Temple–Kato bounds from the top down for a Hulthén potential with exponential terms

A particle in three dimensions has H = −∇² + V with V = −6/(e^r − 1) − 16e^(−2r) (ħ²/2m = 1). E₀ < E₁ < … are its levels among s states. Starting from a crude lower bound on E₂, enclose E₁ and then E₀.

Bounds are rounded outwards (lower ones down, upper ones up), and energy variances are rounded up. Gaps and percentages come from the rounded numbers as printed.

On u = rψ, with u(0) = 0, H acts as −u″ + Vu. Put z = 1 − e^(−r) ∈ (0, 1), so that z′ = 1 − z and V = −6/z − 10 + 32z − 16z².

Let E₂ mean the edge of the continuum if there is no third level. The Hulthén potential V₀ = −10/z has levels eₙ = −(10 + (n + 1)²)²/(2n + 2)² while (n + 1)² < 10, and a continuum from −10. Since
  z(V − V₀ − 10) = 4 − 20z + 32z² − 16z³ = 16(1 − z)(z − 1/2)² ≥ 0
min–max gives E₂ ≥ −361/36 + 10 = −1/36 > −1/10.

Write η for a state's mean energy and σ² for its variance. For χ = (z − 3/8)φ with φ = z e^(−r/2), (H + 1)χ = (−1/(2z) + 199/32 − 109z/4 + 38z² − 16z³)φ. Averaging over the normalized φ², ⟨zⁿ⁺¹⟩/⟨zⁿ⟩ = (n + 3)/(n + 4), so ⟨1/z²⟩ = 3, ⟨1/z⟩ = 3/2, ⟨z⟩ = 3/4, ⟨z²⟩ = 3/5, ⟨z³⟩ = 1/2, ⟨z⁴⟩ = 3/7, ⟨z⁵⟩ = 3/8 and ⟨z⁶⟩ = 1/3. Then
  ‖χ‖² = ⟨9/64 − 3z/4 + z²⟩ = 9/64 − 9/16 + 3/5 = 57/320
  (χ, (H + 1)χ) = ⟨3/(16z) − 725/256 + 263z/16 − 83z²/2 + 44z³ − 16z⁴⟩ = 9/32 − 725/256 + 789/64 − 249/10 + 22 − 48/7 = 181/8960
  ‖(H + 1)χ‖² = ⟨1/(4z²) − 199/(32z) + 67505/1024 − 24123z/64 + 19699z²/16 − 2270z³ + 2316z⁴ − 1216z⁵ + 256z⁶⟩ = 3/4 − 597/64 + 67505/1024 − 72369/256 + 59097/80 − 1135 + 6948/7 − 456 + 256/3 = 29093/107520
so η₁ = −1 + (181/8960)/(57/320) = −1415/1596 and σ₁² = (29093/107520)/(57/320) − (181/1596)² < 1.51. As (H − E₁)(H + 1/10) ≥ 0, E₁ ≥ −1415/1596 − 1.51/(−1/10 + 1415/1596) > −2.81.

Now E₁ ≥ −3 serves in Temple's inequality for the lowest level. For u = φ = z e^(−3r), (H + 26)u = (1/z + 32z − 16z²)φ. Averaging over the normalized φ², ⟨zⁿ⁺¹⟩/⟨zⁿ⟩ = (n + 3)/(n + 9), so ⟨1/z²⟩ = 28, ⟨1/z⟩ = 4, ⟨z⟩ = 1/3, ⟨z²⟩ = 2/15, ⟨z³⟩ = 2/33 and ⟨z⁴⟩ = 1/33. Then
  (u, (H + 26)u) = ⟨1/z + 32z − 16z²⟩ = 4 + 32/3 − 32/15 = 188/15
  ‖(H + 26)u‖² = ⟨1/z² + 64 − 32z + 1024z² − 1024z³ + 256z⁴⟩ = 28 + 64 − 32/3 + 2048/15 − 2048/33 + 256/33 = 8996/55
so η = −26 + 188/15 = −202/15 and σ² = 8996/55 − (188/15)² < 6.48. Thus E₀ ≥ −202/15 − 6.48/(−3 + 202/15) = −33172/2355 > −14.09.

Since E₀ ≤ −202/15, also (H + 202/15)(H − E₁) ≥ 0, and χ gives Kato's E₁ ≤ −1415/1596 + 1.51/(−1415/1596 + 202/15) < −0.76.

So −14.09 ≤ E₀ ≤ −13.46, a gap of 4.6% of the binding energy. Numerically (uncertified) E₀ ≈ −13.567. On the same scale the lower bound misses it by 3.9%, and the upper by 0.79%. The interval −2.81 ≤ E₁ ≤ −0.76, around the numerical −1.307, is 17% of the numerical spacing.